2 + 5 unequal charges on the sphere S² with the logarithmic repulsion −ln r

7 classical particles lie on the unit sphere in ℝ³: 2 of kind A with charge q = 1 and 5 of kind B with charge q = 2. A pair at chord distance r has the energy qq′ times −ln r. Enclose the lowest total energy E₀.

Bounds are rounded outwards (lower ones down, upper ones up). Unless stated otherwise, gaps come from the printed bounds.

With t = x·y = 1 − r²/2, two unit charges have f(t) = −½ ln(2 − 2t). The zonal polynomials of S² are P₁ = t, P₂ = (3t² − 1)/2, P₃ = (5t³ − 3t)/2, P₄ = (35t⁴ − 30t² + 3)/8, … By the addition theorem, Σ_ij z_i z_j P_k(t_ij) ≥ 0 for any weights z.

First take z = q. Then any h = Σ c_k P_k ≤ f with c₁, c₂, … ≥ 0 gives E₀ ≥ [144c₀ − 22h(1)]/2, as Σq = 12 and Σq² = 22. That is the Delsarte–Yudin problem for M = 72/11 ≈ 6.545 equal particles. If their low multipoles vanished, a particle's partners would have Σ t^j = M⟨t^j⟩ − 1, with the uniform average ⟨t^j⟩, that is −1, 1.1818, −1, 0.3091, … The best h of degree m touches f at the nodes t of their Gauss or Radau rule, with weights w, and proves 11 Σ w f. The table uses the unrounded t and w.
m | t (w) | f(t) | lower bound
1 | −0.180 (5.55) | −0.4295 | −26.20
2 | −1 (1.17), 1/25 (4.37) | −0.6931, −0.3262 | −24.639
3 | −0.868 (1.53), 0.082 (4.01) | −0.6590, −0.3036 | −24.513

A single h touches f at the same t for all pairs, whatever their charges. Instead give pairs of the kinds a and b their own h_ab = c_ab + Σ G_k[a, b] P_k ≤ f. If the matrices G_k are positive semidefinite, each multipole term T_k = ½ Σ_ij q_i q_j G_k[a_i, a_j] P_k(t_ij) is nonnegative, and E is a constant plus Σ_pairs qq′(f − h_ab) + Σ T_k. A certificate of degree 3, checked in interval arithmetic, is
h_AA = −0.24609 + 0.6282 P₁ + 0.2401 P₂ + 0.0876 P₃
h_AB = −0.25908 + 0.5766 P₁ + 0.1806 P₂ + 0.043 P₃
h_BB = −0.27867 + 0.5293 P₁ + 0.1359 P₂ + 0.0212 P₃
The G_k pass an exact positivity test, with determinants 3.9×10⁻⁵, 1.3×10⁻⁵, 8.1×10⁻⁶. The constant is qq′c_ab for each pair, less ½q² Σ_k G_k[a, a] for each particle:
E₀ ≥ 1 × (−0.24609) + 20 × (−0.25908) + 40 × (−0.27867) − 1 × 0.9559 − 10 × 0.6864 = −24.39439.

Semidefinite programs give the best certificates. The middle columns are the dual optimum's nearest shell with at least 0.05 partners, as t (partners), and are uncertified.
degree | A around A | A around B | B around B | lower bound | seconds
1 | −0.008 (1) | −0.109 (2) | −0.22 (4) | −26.16 | 0.09
2 | 0.317 (1) | 0.157 (1.48) | −0.034 (3.26) | −24.570 | 0.1
3 | 0.529 (0.62) | 0.256 (1.25) | −0.028 (3.22) | −24.3923 | 0.1
4 | 0.529 (0.62) | 0.256 (1.25) | −0.028 (3.22) | −24.3923 | 0.2
7 | 0.538 (0.06) | 0.261 (1.41) | −0.024 (3.05) | −24.3856 | 0.3
14 | −0.685 (1) | 0.26 (1.43) | −0.022 (3.01) | −24.3850 | 0.5

The best of 800 numerical descents (point group C2v) has its nearest pairs in these ranges (up to four in a row).
pairs | t (partners) | energy of all such pairs
A around A | 0.61 (1) | 0.122044
A around B | 0.35 (0.4), 0.1 (0.8), −0.53 (0.4), −0.9 (0.4) | −7.796100
B around B | 0.1 (0.8), −0.01 (1.6), −0.11 (0.8), −0.98 (0.8) | −16.661837
So −24.3850 ≤ E₀ ≤ −24.3358. Relative to the correlation energy (the 12.55 saved over random positions), the gap is 1.4% with a single h of degree 3, and with matrices 15% at degree 1, 1.9% at 2, 0.45% at 3, 0.45% at 4, 0.40% at 7 and 0.39% at 14.

From unrounded values, the last gap comes from f − h on AB pairs (33%), T₂ (30%), f − h on BB pairs (19%), f − h on AA pairs (7%) and other terms, each no larger (11% in all). In the degree-14 certificate, the top eigenvectors of G₁, G₂, …, times the charges, weight a B 1.82, 1.46, 0.92 times as much as an A, against the charge ratio 2.